Temple's bound as a function of the coupling for a quadratic-plus-quartic potential in four dimensions

(a) A particle in four dimensions has H = −∇² + V with V = 4r² + gP and P = r⁴ − r² (ħ²/2m = 1). E₀ is its lowest energy. Enclose E₀ by explicit functions of a small g ≥ 0.
(b) As in (a), with P = r⁴ − 2r².

Bounds are rounded outwards (lower ones down, upper ones up). Percentage gaps come from the rounded numbers as printed.

(a) The ground state has no node, so work among radial states. Here ∇²ψ = ψ″ + 3ψ′/r, with weight r³.

At g = 0, φ = e^(−r²) has energy 8 and the next level is 16. As
  P + 1/4 = r⁴ − r² + 1/4 = (r² − 1/2)² ≥ 0
the next level stays at or above 16 − g/4. Averaging over the normalized φ², ⟨rⁿ⁺²⟩/⟨rⁿ⟩ = (n + 4)/4, so ⟨r²⟩ = 1, ⟨r⁴⟩ = 3/2, ⟨r⁶⟩ = 3, ⟨r⁸⟩ = 15/2, ⟨r¹⁰⟩ = 45/2, ⟨r¹²⟩ = 315/4 and ⟨r¹⁶⟩ = 2835/2. Then
  ⟨P⟩ = ⟨r⁴ − r²⟩ = 3/2 − 1 = 1/2
  ⟨P²⟩ = ⟨r⁸ − 2r⁶ + r⁴⟩ = 15/2 − 6 + 3/2 = 3
so for g < 32/3, Temple's inequality puts E₀ between η = 8 + g/2 and η − (11/4)g²/(8 − 3g/4).

The state ψ = (1 + gh)φ with h = −r⁴/16 − r²/16 + 5/32 has ⟨h⟩ = 0 and cancels the first order, leaving (H − η)ψ = g²Rφ with R = (P − 1/2)h = −r⁸/16 + r⁴/4 − r²/8 − 5/64. Here
  ⟨h²⟩ = ⟨r⁸/256 + r⁶/128 − r⁴/64 − 5r²/256 + 25/1024⟩ = 15/512 + 3/128 − 3/128 − 5/256 + 25/1024 = 35/1024
  ⟨R⟩ = ⟨−r⁸/16 + r⁴/4 − r²/8 − 5/64⟩ = −15/32 + 3/8 − 1/8 − 5/64 = −19/64
  ⟨hR⟩ = ⟨r¹²/256 + r¹⁰/256 − 13r⁸/512 − r⁶/128 + 53r⁴/1024 − 15r²/1024 − 25/2048⟩ = 315/1024 + 45/512 − 195/1024 − 3/128 + 159/2048 − 15/1024 − 25/2048 = 119/512
  ⟨R²⟩ = ⟨r¹⁶/256 − r¹²/32 + r¹⁰/64 + 37r⁸/512 − r⁶/16 − 3r⁴/128 + 5r²/256 + 25/4096⟩ = 2835/512 − 315/128 + 45/128 + 555/1024 − 3/16 − 9/256 + 5/256 + 25/4096 = 15453/4096
So the squared norm is N = 1 + 35g²/1024, and the form of H − η is q = 119g³/512 − 19g²/64. With Δ = 8 − 3g/4, Temple's inequality reads (Δq − g⁴⟨R²⟩)/(ΔN − q) ≤ E₀ − η ≤ q/N while ΔN > q, that is
  (−19g²/8 + 533g³/256 − 16167g⁴/4096)/(8 − 3g/4 + 73g²/128 − 1057g³/4096) ≤ E₀ − η ≤ (119g³/512 − 19g²/64)/(1 + 35g²/1024)
Both sides start with the second-order term −19g²/64.

At three couplings, the last bounds on E₀ and their gap as a share of the second-order term are
g | lower | upper | numerical (uncertified) | size of that term | gap
1/6 | 8.07580 | 8.07617 | 8.07600 | 0.00825 | 4.5%
1/3 | 8.1364 | 8.1424 | 8.1401 | 0.0330 | 18%
2/3 | 8.174 | 8.272 | 8.243 | 0.132 | 74%

(b) At g = 0, φ = e^(−r²) has energy 8 and the next level is 16. As
  P + 1 = r⁴ − 2r² + 1 = (r² − 1)² ≥ 0
the next level stays at or above 16 − g. Averaging over the normalized φ², ⟨rⁿ⁺²⟩/⟨rⁿ⟩ = (n + 4)/4, so ⟨r²⟩ = 1, ⟨r⁴⟩ = 3/2, ⟨r⁶⟩ = 3, ⟨r⁸⟩ = 15/2, ⟨r¹⁰⟩ = 45/2, ⟨r¹²⟩ = 315/4, ⟨r¹⁴⟩ = 315 and ⟨r¹⁶⟩ = 2835/2. Then
  ⟨P⟩ = ⟨r⁴ − 2r²⟩ = 3/2 − 2 = −1/2
  ⟨P²⟩ = ⟨r⁸ − 4r⁶ + 4r⁴⟩ = 15/2 − 12 + 6 = 3/2
so for g < 16, Temple's inequality puts E₀ between η = 8 − g/2 and η − (5/4)g²/(8 − g/2).

The state ψ = (1 + gh)φ with h = −r⁴/16 + r²/16 + 1/32 has ⟨h⟩ = 0 and cancels the first order, leaving (H − η)ψ = g²Rφ with R = (P + 1/2)h = −r⁸/16 + 3r⁶/16 − r⁴/8 − r²/32 + 1/64. Here
  ⟨h²⟩ = ⟨r⁸/256 − r⁶/128 + r²/256 + 1/1024⟩ = 15/512 − 3/128 + 1/256 + 1/1024 = 11/1024
  ⟨R⟩ = ⟨−r⁸/16 + 3r⁶/16 − r⁴/8 − r²/32 + 1/64⟩ = −15/32 + 9/16 − 3/16 − 1/32 + 1/64 = −7/64
  ⟨hR⟩ = ⟨r¹²/256 − r¹⁰/64 + 9r⁸/512 − 7r⁴/1024 + 1/2048⟩ = 315/1024 − 45/128 + 135/1024 − 21/2048 + 1/2048 = 5/64
  ⟨R²⟩ = ⟨r¹⁶/256 − 3r¹⁴/128 + 13r¹²/256 − 11r¹⁰/256 + r⁸/512 + 7r⁶/512 − 3r⁴/1024 − r²/1024 + 1/4096⟩ = 2835/512 − 945/128 + 4095/1024 − 495/512 + 15/1024 + 21/512 − 9/2048 − 1/1024 + 1/4096 = 5067/4096
So the squared norm is N = 1 + 11g²/1024, and the form of H − η is q = 5g³/64 − 7g²/64. With Δ = 8 − g/2, Temple's inequality reads (Δq − g⁴⟨R²⟩)/(ΔN − q) ≤ E₀ − η ≤ q/N while ΔN > q, that is
  (−7g²/8 + 87g³/128 − 5227g⁴/4096)/(8 − g/2 + 25g²/128 − 171g³/2048) ≤ E₀ − η ≤ (5g³/64 − 7g²/64)/(1 + 11g²/1024)
Both sides start with the second-order term −7g²/64.

The earlier formula gives the better lower bound at g = 1. At three couplings, the best bounds on E₀ and their gap as a share of the second-order term are
g | lower | upper | numerical (uncertified) | size of that term | gap
1/6 | 7.913871 | 7.913991 | 7.913941 | 0.00304 | 3.9%
1/2 | 7.7225 | 7.7325 | 7.7294 | 0.0273 | 37%
1 | 7.333 | 7.470 | 7.432 | 0.109 | 126%